Temple and Schur bounds for V₅ as a centred tetrahedron

All 5 sites are V⁴⁺ (s = 1/2). H = Σ J Sᵢ·Sⱼ over 10 bonds (model values, cm⁻¹):
J = 150 on 2–3
J = 140 on 3–4
J = 120 on 1–3, 1–4, 2–4
J = 100 on 1–2
J = 60 on 1–5, 2–5, 3–5, 4–5
Bound E(S), the lowest energy of total spin S, and find the ground state's spin.

Bounds are rounded outwards (lower ones down, upper ones up), and the squared elements w and the terms of Schur's sum are rounded up. Errors and differences come from the printed numbers.

With S(…) summing spins, H is H₀ = 100 S₁·S₂ + 120 S(1,2)·S₄ + 140 S(1,2,4)·S₃ + 60 S(1,2,3,4)·S₅ plus V = −20 S₁·S₃ + 10 S₂·S₃. If S(1,2), S(1,2,4) and S(1,2,3,4) have spins a, b and c, H₀ has Kambe's levels ε = −10 a(a+1) − 10 b(b+1) + 40 c(c+1) + 30 S(S+1) − 195. Piece by piece,
  −20 S₁·S₃ ≥ −20×(1/2)×(1/2) = −5
  10 S₂·S₃ ≥ −10×(1/2)×(1/2 + 1) = −7.5
So V ≥ −5 − 7.5 = −12.5.

By Weyl, a sector's nth level is at least its nth ε − 12.5; ρ is this bound for n = 2. Its first Kambe state has ⟨H⟩ = η ≥ E, where each bond of V adds J × projection factors × the dot product of the groups it joins. V's squared elements w to other states follow from 6j symbols, and only nonzero ones are listed. Temple gives E ≥ η − Σw/(ρ − η) if η < ρ. The Schur complement gives E ≥ L if L < ρ and Σ w/(ε − 12.5 − L) ≤ η − L.

S = 1/2, 5 multiplets: (a, b, c) = (1, 1/2, 0) at ε = −200, (0, 1/2, 0) at −180, (1, 3/2, 1) at −150, (1, 1/2, 1) at −120, …
  η = −200 − 20×(2/3)×(−3/4) + 10×(2/3)×(−3/4) = −195, and ρ = −192.5.
  To (0, 1/2, 0) at −180: w = (−20 − 10)²×3/16 = 168.75
  Temple: E ≥ −195 − 168.75/2.5 ≥ −262.50, worse than Weyl's −212.5.
  Schur: L = −206.81 works, as 168.75/14.31 ≤ 11.793 ≤ 11.81.

S = 3/2, 4 multiplets: (a, b, c) = (1, 3/2, 1) at ε = −60, (1, 1/2, 1) at −30, (0, 1/2, 1) at −10, (1, 3/2, 2) at 100.
  η = −60 − 20×(1/3)×(−5/4) + 10×(1/3)×(−5/4) = −335/6, between −55.834 and −55.833, and ρ = −42.5.
  To (1, 1/2, 1) at −30: w = (−20 + 10)²×1/18 < 5.556
  To (0, 1/2, 1) at −10: w = (−20 − 10)²×1/6 = 150
  Temple: E ≥ −55.834 − 155.556/13.333 ≥ −67.51.
  Schur: L = −60.14 works, as 5.556/17.64 + 150/37.64 ≤ 0.315 + 3.986 = 4.301 ≤ 4.306.

Diagonalization certifies −202.5001 ≤ E(1/2) ≤ −202.4999. Errors from that upper end, relative to η − E ≈ −195 + 202.4999 = 7.4999, with Schur and Ritz keeping the lowest Kambe states exactly:
  Weyl: ≥ −212.5 (133%)
  Temple: ≥ −262.50 (800%)
  1 state: ≥ −206.81 (57%), ≤ −195 (100%)
  2 states: ≥ −202.5001 (<0.01%), ≤ −202.4999 (<0.01%)
Second-order perturbation theory, −195 − 168.75/20 ≈ −203.44, is too low by 13% of η − E.

For other spins Weyl gives E(5/2) ≥ 237.5 from (1, 3/2, 2). So S = 1/2 is lowest, by between −60.14 + 202.4999 = 142.3599 and −55.833 + 202.5001 = 146.6671 cm⁻¹.